Electrons at fillings 1/4, 2/5 and 4/5 of a Landau level that is 75% n = 1 and 25% n = 0, above a metal gate

Spin-polarized electrons on the infinite plane are confined to a Landau level that is 75% n = 1 and 25% n = 0, with ν particles per flux quantum. Lengths are in magnetic lengths ℓ, and energies in e²/ℓ. A metal plane at distance 1 gives each charge an opposite image. The pair potential is v(r) = 1/r − 1/√(r² + 4), with transform v̂(k) = 2π(1 − exp(−2k))/k. The level's form factor is F = 1 − (3/8)x, with x = k². We bound ε, the least interaction energy per particle less the uniform mean field, in this projected model.

Bounds are rounded outwards: lower ones and their terms down, and upper ones (the trial states' energies) up. Gaps and percentages come from the printed numbers.

The guiding centres Rⱼ have a structure factor s = ⟨|Σⱼ exp(ik·Rⱼ)|²⟩/N ≥ 0, averaged over angles and without the mean density's peak. Write x = k² and [f] = ∫s f exp(−x/2) dx. A particle has on average aₘ = 2ν − 2(−1)ᵐ + [Lₘ] ≥ 0 partners of relative angular momentum m, with Laguerre's Lₘ(x). The statistics make aₘ = 0 for even m. Pairs of holes can't be negative in number either, so aₘ ≥ 8 − 4/ν for odd m. With U = (1 − (3/8)x)² v̂/(4π), ε = ε₀ + [U]/2, where ε₀ = −½∫U exp(−x/2) dx = −0.242060, rounded down. Since s ≥ 0, any W ≤ U has [W] ≤ [U]. A certificate is a W whose moment the constraints bound from below. Interval arithmetic proves each inequality for all x > 0.

Those are the pair constraints. For three-fermion operators O, ⟨O†O + OO†⟩ ≥ 0 gives matrix conditions on the same unknowns. T2 is for a pair with odd m and a hole with angular momentum j about it, up to some m + j. Its diagonal is aₘ/4 + [ψ] ≥ 1, where ψ = 2(i!/(i + l)!) xˡ Lᵢ⁽ˡ⁾(x)² exp(−x/2), i = min(m, j) and l = |m − j|. T1 is for three particles, up to some total angular momentum, and starts with 3a₁ + a₃ ≥ 16 − 16/(3ν).

ν = 1/4. Use T2 for m = 1 and j = 2, with ψ = x(2 − x)² exp(−x/2).
W = 0.1555L₀ + 0.07355L₁ + 0.0595L₂ + 0.0053L₃ + 0.0222ψ = 0.29385 − 0.20845x + 0.0754x²/2 − 0.0053x³/6 + 0.0222ψ ≤ U

x | 0.5 | 1 | 2 | 4 | 7.1 | 10.8 | 15
U | 0.3533 | 0.1689 | 0.0208 | 0.0614 | 0.5161 | 1.413 | 2.760
W | 0.2184 | 0.1357 | 0.0207 | 0.0548 | 0.5159 | 1.411 | 2.699

So [W] = 0.2945 − 0.5877ν + 0.068a₁ + 0.0053a₃ + 0.0222(a₁/4 + [ψ] − 1), and ε ≥ −0.24206 + 0.07378 = −0.16828.

ν = 2/5.
W = 0.1364L₀ + 0.0554L₁ + 0.0633L₂ + 0.0101L₃ − 0.0001L₄ = 0.2651 − 0.2119x + 0.093x²/2 − 0.0097x³/6 − 0.0001x⁴/24 ≤ U

x | 0.5 | 1 | 2 | 2.8 | 4 | 7.2 | 10 | 15
U | 0.3533 | 0.1689 | 0.0208 | 0.0007 | 0.0614 | 0.5360 | 1.194 | 2.760
W | 0.1706 | 0.0981 | 0.0143 | 0.0006 | 0.0570 | 0.5354 | 1.138 | 1.882

So [W] ≥ 0.08305 + 0.0251a₁ + 0.0101(3a₁ + a₃ − 8/3), and ε ≥ −0.24206 + 0.04152 = −0.20054.

ν = 4/5.
W = 0.193L₀ + 0.091L₁ + 0.078L₂ + 0.015L₃ = 0.377 − 0.292x + 0.123x²/2 − 0.015x³/6 ≤ U

x | 0.5 | 1 | 1.8 | 4 | 7.6 | 10 | 15
U | 0.3533 | 0.1689 | 0.0367 | 0.0614 | 0.6182 | 1.194 | 2.760
W | 0.2461 | 0.1440 | 0.0361 | 0.0330 | 0.6126 | 1.107 | 1.397

So [W] = 0.0448 + 0.091(a₁ − 3) + 0.015(a₃ − 3), and ε ≥ −0.242060 + 0.022400 = −0.219660.

Upper bounds come from Hartree–Fock states. Uniform occupation gives νε₀, and each density wave adds its direct energy less its exchange. One crystal with nearly the same aₘ as another is left out.

State | ν = 1/4 | ν = 2/5 | ν = 4/5
uniform occupation | −0.0605 | −0.0968 | −0.19364
stripes | −0.1269 (period 4.6) | −0.1591 (period 4.2) | −0.20943 (period 4.8)
triangular Wigner crystal | −0.1476 | −0.1693 | −0.21458 (of holes)
triangular crystal of 2-particle bubbles | −0.0984 | −0.1550 | −0.19889 (of holes)
triangular crystal of 3-particle bubbles | – | −0.1312 | –

Optimized lower bounds follow, first from the pair constraints up to a given m, and last with one group of them left out.

Constraints | ν = 1/4 | ν = 2/5 | ν = 4/5 | Time
s ≥ 0 alone | −0.2421 | −0.2421 | −0.24206 | –
m ≤ 1 | −0.2421 | −0.2421 | −0.24183 | 0.03 s
m ≤ 3 | −0.1695 | −0.2087 | −0.21943 | 0.04 s
m ≤ 5 | −0.1653 | −0.2041 | −0.21724 | 0.05 s
m ≤ 7 | −0.1653 | −0.2041 | −0.21695 | 0.06 s
m ≤ 11 | −0.1650 | −0.2026 | −0.21695 | 0.1 s
m ≤ 15 | −0.1646 | −0.2025 | −0.21691 | 0.1 s
m ≤ 19 | −0.1646 | −0.2025 | −0.21688 | 0.1 s
pairs and T1 to 15 | −0.1646 | −0.1984 | −0.21688 | 0.3 s
pairs and T2 to 4 | −0.1646 | −0.2025 | −0.21688 | 0.2 s
pairs and T2 to 10 | −0.1634 | −0.1917 | −0.21681 | 0.4 s
pairs and T1 to 15 and T2 to 16 | −0.1610 | −0.1910 | −0.21658 | 1.4 s
m ≤ 19 without the statistics' zeros | −0.1650 | −0.2082 | −0.21691 | –
m ≤ 19 without aₘ ≥ 0 | −0.1967 | −0.2058 | −0.21688 | –
m ≤ 19 without hole pairs | – | – | −0.22995 | –

With gaps relative to the best trial state's gain over uniform occupation:
At ν = 1/4, −0.1610 ≤ ε ≤ −0.1476 (15%); T1 and T2 close 21% of the gap that pairs leave.
At ν = 2/5, −0.1910 ≤ ε ≤ −0.1693 (30%); T1 and T2 close 35% of the gap that pairs leave.
At ν = 4/5, −0.21658 ≤ ε ≤ −0.21458 (9.6%); T1 and T2 close 13% of the gap that pairs leave.

The first amplitudes at the relaxations' optima are uncertified, and 0 means under 0.0005.

m | 1 | 3 | 5 | 7
pseudopotential Vₘ | 0.175 | 0.0665 | 0.0281 | 0.0161
ν = 1/4: aₘ with pair constraints | 0 | 0 | 0.60 | 5.27
with T1 and T2 | 0 | 0 | 2.25 | 1.25
in the best trial state | 0.06 | 0.54 | 1.42 | 1.78
ν = 2/5: aₘ with pair constraints | 0 | 2.04 | 4.33 | 0.10
with T1 and T2 | 0.12 | 2.63 | 2.15 | 1.15
in the best trial state | 0.58 | 2.01 | 2.11 | 1.28
ν = 4/5: aₘ with pair constraints | 3.00 | 3.00 | 3.00 | 3.21
with T1 and T2 | 3.00 | 3.00 | 3.06 | 3.35
in the best trial state | 3.00 | 3.04 | 3.18 | 3.35